Density-matrix bounds for H₃PF⁺ as the P–F bond stretches, (8e, 8o)

The model geometry is C3v, with these bond lengths in Å: P–F 1.55; each P–H 1.40. Angle: H1–P–H2 110°. From there P–F is set to r = 1.3, 1.55, 1.9, 2.2, 2.6, 3.1 and 3.9 Å, the pieces moving rigidly. At each point H is the Coulomb Hamiltonian of 8 electrons in the 8 natural orbitals of a ¹A′ CASSCF/cc-pVDZ solution, with 9 inner orbitals (7 a′, 2 a″) kept full. This finite model is defined by its integrals in double precision, and its lower bounds say nothing about the continuum.

Orbitals at 1.55 Å (Cs labels; main atomic weights):
1 (a′): σ(P–F, P–H); P 3s 56%, H 1s 26%
2 (a′): σ(P–F); F 2p 62%, P 3p 22%
3 (a′): σ(P–H1); P 3p 46%, H1 1s 33%
4 (a″): σ(P–H2, P–H3); H2/H3 1s 50%, P 3p 46%
5 (a′): σ*(P–F, P–H); H 1s 47%, P 3s 38%
6 (a′): σ*(P–H1); P 3p 44%, H1 1s 32%
7 (a″): σ*(P–H2, P–H3); H2/H3 1s 48%, P 3p 44%
8 (a′): σ*(P–F); P 3p 49%, H 1s 12%, non-valence 25%

E(r) is H's lowest singlet eigenvalue, in millihartree (mEh) from −441.643 hartree. The correlation energy will mean its depth below the restricted Hartree–Fock solution of H that is reached from Φ, the closed-shell determinant of these orbitals with most weight in that state. How do the lower bounds hold up along this path, and do MP2 or coupled cluster fall below them?

Energy bounds are rounded outwards (lower ones down, upper ones up), and MP2, CCSD and CCSD(T) energies towards E. The bounds' gaps, and the percentages that follow, come from the printed numbers.

⟨H⟩ is linear in the one- and two-electron density matrices (the moments), so its minimum under conditions that every state obeys is a lower bound, here certified in interval arithmetic. The minimizing moments are called the optimum. With annihilators a, occupations n = a†a and their total N, ⟨B†B⟩ ≥ 0 for any linear combination B of monomials aa (D), a†a† (Q) or a†a (G). For aaa (T1) or a†aa (T2), the three-electron terms cancel in ⟨B†B + BB†⟩ ≥ 0. The moments are spin-invariant, and obey the sum rules ⟨X(N − 8)⟩ = ⟨XS_z⟩ = 0 for X = 1 or a†a.

Full CI gives the trial state Ψ (¹A′), which is numerically exact, so the gaps below are the lower bounds' own slack.
r | natural occupations | weight of Φ | correlation energy | E ≤
1.3 Å | 1.99 1.99 1.98 1.98 0.03 0.02 0.02 0.01 | 0.97 | 59.3 | 28.587
1.55 Å | 1.99 1.98 1.98 1.98 0.03 0.02 0.02 0.02 | 0.96 | 67.8 | −67.732
1.9 Å | 1.99 1.98 1.98 1.92 0.08 0.02 0.02 0.02 | 0.93 | 90.3 | −27.821
2.2 Å | 1.99 1.97 1.97 1.79 0.21 0.02 0.02 0.02 | 0.87 | 123 | 19.769
2.6 Å | 1.99 1.97 1.97 1.52 0.48 0.02 0.02 0.02 | 0.73 | 180 | 55.088
3.1 Å | 1.99 1.97 1.97 1.24 0.76 0.03 0.02 0.02 | 0.60 | 248 | 68.734
3.9 Å | 1.99 1.97 1.97 1.06 0.94 0.03 0.02 0.02 | 0.51 | 312 | 71.566

Lower bounds, with each gap as a share of the correlation energy:
r | DQ | DQG | DQG+T1 | DQG+T1+T2
1.3 Å | −44.5 (123%) | 20.47 (14%) | 27.507 (1.8%) | 28.549 (0.064%)
1.55 Å | −163.6 (141%) | −77.66 (15%) | −69.214 (2.2%) | −67.785 (0.078%)
1.9 Å | −144.3 (129%) | −40.94 (15%) | −30.27 (2.7%) | −27.935 (0.13%)
2.2 Å | −97.3 (95%) | 4.24 (13%) | 16.47 (2.7%) | 19.584 (0.15%)
2.6 Å | −68.3 (69%) | 37.76 (9.6%) | 51.18 (2.2%) | 54.844 (0.14%)
3.1 Å | −63.1 (53%) | 50.95 (7.2%) | 64.69 (1.6%) | 68.457 (0.11%)
3.9 Å | −67.3 (45%) | 53.90 (5.7%) | 67.58 (1.3%) | 71.279 (0.092%)
mean seconds | 0.1 | 0.2 | 0.5 | 4.0

Next is the DQG optimum, uncertified. An eigenvalue is the least value of a condition's mean square over B with coefficients of norm 1 (– if above −10⁻⁵).
r | DQG gap | largest difference from Ψ's occupations | T1 eigenvalue | T2 eigenvalue | gap closed by T1
1.3 Å | 8.117 | 0.0043 | −0.0057 | −0.0081 | 87%
1.55 Å | 9.928 | 0.0067 | −0.0071 | −0.011 | 85%
1.9 Å | 13.119 | 0.0092 | −0.0088 | −0.014 | 81%
2.2 Å | 15.529 | 0.011 | −0.010 | −0.016 | 79%
2.6 Å | 17.328 | 0.012 | −0.011 | −0.019 | 77%
3.1 Å | 17.784 | 0.012 | −0.011 | −0.020 | 77%
3.9 Å | 17.666 | 0.012 | −0.011 | −0.019 | 77%

At 1.55 Å, Ψ has the leading weights |22220000⟩ 0.961, |22020200⟩ 0.0032, |22200020⟩ 0.0032 (digits are occupations of that point's natural orbitals, in order). The DQG optimum violates T2, for example on orbitals 1 [σ(P–F, P–H)] and 5 [σ*(P–F, P–H)]. For B = a†₁↓a₅↑a₁↑ (braces are anticommutators), {B†, B} = n₁↑(1−n₁↓)n₅↑ + (1−n₁↑)n₁↓(1−n₅↑) = n₁↓ − n₁↑n₁↓ + n₁↑n₅↑ − n₁↓n₅↑ has the mean 0.0036 in Ψ, but −0.0012 in that optimum. Alone, this inequality gives E ≥ −77.59, closing 0.7% of the gap.

That optimum also violates T1, for example on orbitals 1 [σ(P–F, P–H)], 6 [σ*(P–H1)] and 7 [σ*(P–H2, P–H3)]. For B = a₇↑a₆↑a₁↓, {B†, B} = n₁↓n₆↑n₇↑ + (1−n₁↓)(1−n₆↑)(1−n₇↑) = 1 − n₁↓ − n₆↑ − n₇↑ + n₁↓n₆↑ + n₁↓n₇↑ + n₆↑n₇↑ has the mean 0.0034 in Ψ, but −0.0010 in that optimum. Alone, this inequality gives E ≥ −77.64, closing 0.2% of the gap.

At 3.1 Å, where the DQG gap is largest in mEh, Ψ has the leading weights |22220000⟩ 0.598, |22202000⟩ 0.366, |20220020⟩ 0.0024. The DQG optimum violates T2, for example on orbitals 1 [σ(P–H)], 5 [σ*(P–F)] and 6 [σ*(P–H)]. Take B₁ = a†₅↓a₆↑a₁↓ and B₂ = a†₅↓a₅↑a₁↓.
rounded mean of | Ψ | DQG
{B₁†, B₁} = n₁↓(1−n₅↓)n₆↑ + (1−n₁↓)n₅↓(1−n₆↑) = n₅↓ − n₁↓n₅↓ + n₁↓n₆↑ − n₅↓n₆↑ | 0.0079 | 0.0033
{B₂†, B₂} = n₁↓n₅↑(1−n₅↓) + (1−n₁↓)(1−n₅↑)n₅↓ | 0.0029 | 0.0020
{B₁†, B₂} = [n₁↓(1−n₅↓) − (1−n₁↓)n₅↓]a†₆↑a₅↑ = (n₁↓ − n₅↓)a†₆↑a₅↑ | −0.0016 | −0.0047
In the last column the cross term's size exceeds the Cauchy–Schwarz limit √(0.0033×0.0020) = 0.0026. For B = B₁ + B₂, ⟨B†B + BB†⟩ = 0.0033 + 0.0020 − 2×0.0047 = −0.0041, against 0.0076 in Ψ. Alone, this 2×2 block gives E ≥ 51.00, closing 0.3% of the gap.

That optimum also violates T1, for example on orbitals 1 [σ(P–H)], 4 [σ(P–F)], 5 [σ*(P–F)] and 6 [σ*(P–H)]. Take B₁ = a₆↓a₄↑a₁↑ and B₂ = a₅↓a₄↑a₁↑.
rounded mean of | Ψ | DQG
{B₁†, B₁} = n₁↑n₄↑n₆↓ + (1−n₁↑)(1−n₄↑)(1−n₆↓) = 1 − n₁↑ − n₄↑ − n₆↓ + n₁↑n₄↑ + n₁↑n₆↓ + n₄↑n₆↓ | 0.0070 | 0.0031
{B₂†, B₂} = n₁↑n₄↑n₅↓ + (1−n₁↑)(1−n₄↑)(1−n₅↓) | 0.0017 | 0.0011
{B₁†, B₂} = [n₁↑n₄↑ − (1−n₁↑)(1−n₄↑)]a†₆↓a₅↓ = −(1 − n₁↑ − n₄↑)a†₆↓a₅↓ | −0.0021 | −0.0035
In the last column the cross term's size exceeds the Cauchy–Schwarz limit √(0.0031×0.0011) = 0.0018. For B = B₁ + B₂, ⟨B†B + BB†⟩ = 0.0031 + 0.0011 − 2×0.0035 = −0.0028, against 0.0045 in Ψ. Alone, this 2×2 block gives E ≥ 50.98, closing 0.2% of the gap.

At 3.9 Å, Ψ has the leading weights |22220000⟩ 0.510, |22202000⟩ 0.454, |20220020⟩ 0.0021. The DQG optimum violates T2, for example on orbitals 1 [σ(P–H)], 4 [σ(P–F)] and 5 [σ*(P–F)]. Take B₁ = a†₁↓a₄↑a₁↑ and B₂ = a†₄↓a₅↑a₄↑.
rounded mean of | Ψ | DQG
{B₁†, B₁} = n₁↑(1−n₁↓)n₄↑ + (1−n₁↑)n₁↓(1−n₄↑) = n₁↓ − n₁↑n₁↓ + n₁↑n₄↑ − n₁↓n₄↑ | 0.0043 | 0.0016
{B₂†, B₂} = n₄↑(1−n₄↓)n₅↑ + (1−n₄↑)n₄↓(1−n₅↑) | 0.0025 | 0.0008
{B₁†, B₂} = −[n₄↑ + (1−n₄↑)]a†₁↑a†₄↓a₅↑a₁↓ = −a†₁↑a†₄↓a₅↑a₁↓ | 0.0004 | −0.0029
In the last column the cross term's size exceeds the Cauchy–Schwarz limit √(0.0016×0.0008) = 0.0011. For B = B₁ + B₂, ⟨B†B + BB†⟩ = 0.0016 + 0.0008 − 2×0.0029 = −0.0034, against 0.0076 in Ψ. Alone, this 2×2 block, the better of two tried, gives E ≥ 53.96, closing 0.3% of the gap.

MP2, CCSD (iterated from the CISD amplitudes) and CCSD(T) are floating-point values for the same H, on the restricted Hartree–Fock solution that Φ relaxes to. A value below a lower bound is marked with the first rung that shows it. A ? means that the printed bounds do not decide. Unmarked values lie above E.
r | HOMO–LUMO gap (hartree) | MP2 | CCSD | CCSD(T)
1.3 Å | 1.03 | 47.1 | 28.780 | 28.654
1.55 Å | 1.01 | −45.9 | −67.48 | −67.645
1.9 Å | 0.83 | 4.2 | −27.23 | −27.62
2.2 Å | 0.57 | 68.7 | 21.00 | 20.15
2.6 Å | 0.39 | 130.7 | 57.4 | 55.50
3.1 Å | 0.26 | 158.8 | 72.0 | 68.550 ?
3.9 Å | 0.17 | 118.7 | 75.4 | 70.26 < DQG+T1+T2
CCSD(T) is below this H's exact energy at 3.9 Å, by at least 71.279 − 70.26 = 1.019 mEh (0.33% of the correlation energy).

One point's lower bound and another's upper bound enclose E(3.9 Å) − E(1.55 Å), which the trial energies put at 139.298.
conditions | at least | at most | width over that
DQG | 53.90 − (−67.732) = 121.632 | 71.566 − (−77.66) = 149.226 | 20%
DQG+T1 | 67.58 − (−67.732) = 135.312 | 71.566 − (−69.214) = 140.78 | 3.9%
DQG+T1+T2 | 71.279 − (−67.732) = 139.011 | 71.566 − (−67.785) = 139.351 | 0.24%
DQG proves that 1.55 Å is the lowest of these points in this orbital space, whereas DQ cannot rule out 1.9 Å, 2.2 Å or 2.6 Å.